Is there a gap in a qubit chain with the move 011 ↔ 101 ↔ 110?

Each site of an infinite chain has the states |0⟩, |1⟩, and H = Σhᵢ, where hᵢ acts on 3 consecutive sites as P₁ + P₂, with orthogonal projectors on
P₁: 3|011⟩ − 2|101⟩ + |110⟩
P₂: |100⟩
Bound Δ, the infimum of the positive spectrum over all finite defects and domain walls between zero-energy states.

All bounds are rounded outwards (lower ones down, upper ones up). The percentage width comes from the printed bounds, as does the percentage after “at least”, which is rounded down.

The moves conserve the count N(1). Up to period 3, the repeating patterns on which no term acts are 0 and 1.

Upper bounds. H maps a finite defect in such patterns only to other shapes and positions of it, and any positive level among these is at least Δ (z is the Bloch phase per step, tried at ±1). A search of hundreds of defects for low levels gave these examples:
- …000 1 000… cannot move. On it H = 1.
- …111 0 111… only hops, in steps of 1. On it 14H = 14 − 8z − 8z⁻¹ + 3z² + 3z⁻². At z = 1 this is 2/7.

On 4 sites, h₁+h₂ splits the strings on which it acts into connected classes:
0011 0101 0110 1010 1100: [[9,−6,3,0,0], [−6,4,−2,0,0], [3,−2,10,−6,3], [0,0,−6,4,−2], [0,0,3,−2,15]]/14, characteristic polynomial x²(x − 1)(196x² − 392x + 173), eigenvalues 0 (×2), (14 − √23)/14, 1, (14 + √23)/14
0100 (and 2 more with this spectrum): 1
0111 1011 1101 1110: [[9,−6,3,0], [−6,13,−8,3], [3,−8,5,−2], [0,3,−2,1]]/14, eigenvalues 0 (×2), 3/7, 11/7

On 5 sites, h₁+h₂+h₃ has these classes:
00011 00101 00110 01010 01100 10100 11000: [[9,−6,3,0,0,0,0], [−6,4,−2,0,0,0,0], [3,−2,10,−6,3,0,0], [0,0,−6,4,−2,0,0], [0,0,3,−2,24,−6,3], [0,0,0,0,−6,18,−2], [0,0,0,0,3,−2,15]]/14, characteristic polynomial x²(x − 1)²(98x³ − 392x² + 474x − 173), eigenvalues 0 (×2), 0.695, 1 (×2), 1.22, 2.09
00100 (and 5 more with this spectrum): 1
the 10 strings connected to 00111: eigenvalues 0, 0.0955, 0.261, 0.478, 0.681, …
01111 10111 11011 11101 11110: [[9,−6,3,0,0], [−6,13,−8,3,0], [3,−8,14,−8,3], [0,3,−8,5,−2], [0,0,3,−2,1]]/14, characteristic polynomial x²(14x − 11)(98x² − 217x + 55), eigenvalues 0 (×2), (31 − √521)/28, 11/14, (31 + √521)/28

Lower bounds. Let εₘ be the least nonzero level of m consecutive terms with open ends. Terms more than 2 apart commute, so their products are ≥ 0, and ‖h‖ ≤ 1. Squaring the block and adding its translates, as Knabe did, then gives Δ ≥ (mεₘ − 2²)/(m − 2), which no length below makes positive. More flexibly, a semidefinite program makes Σᵢⱼhᵢhⱼ/(m − |i − j|) − γΣhᵢ/m + Y⊗1 − 1⊗Y ≥ 0 on the block, where Y acts on the excited states of m − 1 terms, within each class of strings that they connect. Over all translates Y cancels and only distant products are missing, so H² ≥ γH and Δ ≥ γ.
m | largest matrix | εₘ ≥ | in the class of | unknowns in Y | γ | seconds
3 | 10 | 0.0955 | 00111 | 12 | fails (≈ −0.76) | 0.03
4 | 20 | 0.0665 | 000111 | 72 | fails (≈ −0.34) | 0.03
5 | 35 | 0.0667 | 0000111 | 363 | 0.189 | 0.2
6 | 70 | 0.0667 | 00000111 | 1511 | 0.190 | 1
7 | 126 | 0.0667 | 000000111 | 5949 | 0.190 | 30
8 | 252 | 0.0667 | 0000000111 | – | not run | 0.1

What mattered at m = 6. Each version of that inequality is limited by a worst block state (uncertified), whose products at distance 0, 1, … add up to about the best γ, in units of its energy. With Y = 0 it has ≈0, <1, 17, 31, 19, 33% of its energy on successive terms, whereas Y forces equal shares.
version | % of its energy in the leading parts of h | products by distance | γ
Y = 0 | P₁: 65, P₂: 35 | 1.000, −0.089, −1.288, 0.009, 0.0003, ≈0 | none
no products beyond distance 2 | P₁: 80, P₂: 20 | 1.0000, −0.2674, −0.6688 | 0.0638
full | P₁: 100 | 1.000, −0.762, −0.048, ≈0, ≈0, ≈0 | 0.190

So 0.190 ≤ Δ ≤ 2/7, a width of 34% of the upper bound. The level ε₈ ≤ 0.0668, with ≈0, ≈0, ≈0, <1, 25, 21, 30, 24% of its energy on successive terms, lies at least 64% below Δ: the ends put it inside the bulk gap.